Klein–Gordon levels of a spinless particle in the tanh-regularized Coulomb potential, from both sides

In the continuum in three dimensions (ħ = c = 1, unit mass), (E − V)²ψ = (1 − ∇²)ψ with V = −1.5 tanh(0.2r)/r. Bound the lowest positive E for ℓ = 0, ℓ = 1 and ℓ = 2. Errors are relative to the binding energy 1 − E.

Bounds are rounded outwards (lower ones down, upper ones up). Errors come from the printed numbers.

In each sector, and for any φ(r), completing a square gives 1 − ∇² ≥ M = 1 + φ′ + (2ℓ + 2)φ/r − φ². A solution needs (E − V)² ≥ M somewhere, and V ≤ 0, so E ≥ inf L with L = V + √M. From above, a trial energy E < 1 is at or above the level once ⟨(E − V)²⟩ ≥ 1 + ⟨p²⟩ in some state, so any reduced radial function u gives E ≤ ⟨V⟩ + √(1 + ⟨p²⟩ − ⟨V²⟩ + ⟨V⟩²). From a simple start, and with coefficients from convex optimization, each step adds the term that does best and can be rounded and proved in interval arithmetic, with near ties going to the shorter formula. A few of the others, picked by rank, are compared with it, using unrounded and uncertified optima. The tables give L at a few radii, the lower bound's error, and the time to round and prove it. Errors are measured from the middle of a validated node count's interval.

Take ℓ = 0.
1. With φ = 0.3, M = 0.6/r + 0.91 and L ≥ 0.78, tightest at r ≈ 3.8.
2. Adding r/(100 + r²) removes 91% of the error. That gain would be 94% as large with e^(−0.2r) and 31% with r/(20 + r). The constant drops out. With φ = 7.5r/(100 + r²), M = 1 + 22.5/(100 + r²) − 71.25r²/(100 + r²)² and L ≥ 0.8039, tightest at r ≈ 4.7.
3. Adding r e^(−0.05r) removes 87% of the error. That gain would be 90% as large with r/(20 + r) and under 1% with e^(−r). With φ = 3.2r/(100 + r²) + 0.04718r e^(−0.05r), M = 1 + 0.14154e^(−0.05r) − 0.002359r e^(−0.05r) − 0.0022259524r²e^(−0.1r) + 9.6/(100 + r²) − 0.301952r²e^(−0.05r)/(100 + r²) − 16.64r²/(100 + r²)² and L ≥ 0.80603, tightest at r ≈ 3.7 and 8.1.
4. Adding r/√(1 + r²) removes 59% of the error. That gain would be 75% as large with r/(1 + r) and under 1% with a constant. With φ = 3.6r/(100 + r²) + 0.04405r e^(−0.05r) − 0.00496r/√(1 + r²), φ′ + 2φ/r = 3.6(300 + r²)/(100 + r²)² + 0.0022025(60 − r)e^(−0.05r) − 0.00496(3 + 2r²)/(1 + r²)^(3/2) and L ≥ 0.80621, tightest at r ≈ 0.41, 3.2 and 7.0.
A node count gives 0.8063366 < E < 0.8063367.
step | L(0.9) | L(2.5) | L(4.3) | L(6.8) | L(10) | error | time
1 | 0.959 | 0.795 | 0.782 | 0.806 | 0.840 | 14% | 20 ms
2 | 0.8066 | 0.8055 | 0.8040 | 0.8066 | 0.8220 | 1.3% | 60 ms
3 | 0.80919 | 0.80640 | 0.80607 | 0.80612 | 0.80644 | 0.16% | 0.1 s
4 | 0.80644 | 0.80627 | 0.80626 | 0.80622 | 0.80735 | 0.065% | 0.2 s
u = r e^(−0.29r) has ⟨p²⟩ = 0.0841, ⟨V⟩ ≈ −0.22784 and ⟨V²⟩ ≈ 0.05436, so the root is about 1.04002 and E ≤ 0.8122 (3.0%). u = r e^(−0.492√(r² + 36)) has ⟨p²⟩ ≈ 0.0866903, ⟨V⟩ ≈ −0.2352860 and ⟨V²⟩ ≈ 0.0569472, so the root is about 1.0416826 and E ≤ 0.806397 (0.031%). The Schrödinger level, near 0.80795 with its rest mass, is too high by about 0.83%.

Take ℓ = 1.
1. With φ = 0.35, M = 1.4/r + 0.8775 and L ≥ 0.845, tightest at r ≈ 5.8.
2. Adding e^(−0.2r) removes 90% of the error. That gain would be 99.5% as large with r e^(−0.5r). With φ = 0.47 − 0.47e^(−0.2r), M = 1.88/r + 0.7791 − 1.88e^(−0.2r)/r + 0.5358e^(−0.2r) − 0.2209e^(−0.4r) and L ≥ 0.859, tightest at r ≈ 6.2.
3. Adding r e^(−0.5r) removes 98% of the error. That gain would be 84% as large with r/(5 + r). With φ = 0.472 − 0.4538e^(−0.2r) − 0.04468r e^(−0.5r), M = 1.888/r + 0.777216 − 1.8152e^(−0.2r)/r + 0.5191472e^(−0.2r) − 0.20593444e^(−0.4r) − 0.2234e^(−0.5r) + 0.06451792r e^(−0.5r) − 0.040551568r e^(−0.7r) − 0.0019963024r²e^(−r) and L ≥ 0.860582, tightest at r ≈ 2.5, 5.2 and 10.
A node count gives 0.8606122 < E < 0.8606123.
step | L(2) | L(4.3) | L(6.6) | L(9.5) | L(10) | error | time
1 | 0.971 | 0.854 | 0.847 | 0.861 | 0.864 | 11% | 20 ms
2 | 0.8765 | 0.8610 | 0.8590 | 0.8602 | 0.8604 | 1.2% | 70 ms
3 | 0.860683 | 0.860594 | 0.860597 | 0.860585 | 0.860582 | 0.022% | 0.2 s
u = r² e^(−0.34r) has ⟨p²⟩ = 0.1156, ⟨V⟩ ≈ −0.19153 and ⟨V²⟩ ≈ 0.03909, so the root is about 1.05508 and E ≤ 0.8636 (2.1%). u = r² e^(−0.464√(r² + 36)) has ⟨p²⟩ ≈ 0.1159031, ⟨V⟩ ≈ −0.1948425 and ⟨V²⟩ ≈ 0.0397900, so the root is about 1.0554983 and E ≤ 0.860656 (0.031%).

Take ℓ = 2. As V ≥ −1.5/r, N = ½ + √(6.25 − 2.25) ≈ 2.50000 gives E ≥ N/√(N² + 2.25) ≥ 0.8574 (47%).
1. With φ = 0.37, M = 2.22/r + 0.8631 and L ≥ 0.8951, tightest at r ≈ 8.2.
2. Adding e^(−0.2r) removes 92% of the error. That gain would be 90% as large with r e^(−0.5r). With φ = 0.421 − 0.41e^(−0.2r), M = 2.526/r + 0.822759 − 2.46e^(−0.2r)/r + 0.42722e^(−0.2r) − 0.1681e^(−0.4r) and L ≥ 0.90207, tightest at r ≈ 6.8 and 20.
3. Adding r e^(−0.5r) removes 89% of the error. That gain would be 75% as large with r/(5 + r). With φ = 0.415 − 0.332e^(−0.2r) − 0.0749r e^(−0.5r), M = 2.49/r + 0.827775 − 1.992e^(−0.2r)/r + 0.34196e^(−0.2r) − 0.110224e^(−0.4r) − 0.5243e^(−0.5r) + 0.099617r e^(−0.5r) − 0.0497336r e^(−0.7r) − 0.00561001r²e^(−r) and L ≥ 0.90264, tightest at r ≈ 5.6 and 12.
A node count gives 0.9027080 < E < 0.9027081.
step | L(4) | L(6.4) | L(9.2) | L(13) | L(20) | error | time
1 | 0.9418 | 0.8992 | 0.8959 | 0.9027 | 0.9120 | 7.8% | 20 ms
2 | 0.90682 | 0.90215 | 0.90256 | 0.90265 | 0.90207 | 0.66% | 80 ms
3 | 0.903001 | 0.902657 | 0.902681 | 0.902645 | 0.903183 | 0.070% | 0.2 s
u = r³ e^(−0.35r) has ⟨p²⟩ = 49/400 = 0.1225, ⟨V⟩ ≈ −0.15470 and ⟨V²⟩ ≈ 0.02592, so the root is about 1.05854 and E ≤ 0.9039 (1.2%). u = r³ e^(−0.424√(r² + 36)) has ⟨p²⟩ ≈ 0.1229716, ⟨V⟩ ≈ −0.1562192 and ⟨V²⟩ ≈ 0.0260249, so the root is about 1.0589387 and E ≤ 0.902720 (0.012%).

Without the node counts, the best bounds above put the steps from one of these levels to the next between 0.05418 and 0.05445, and between 0.04198 and 0.04214.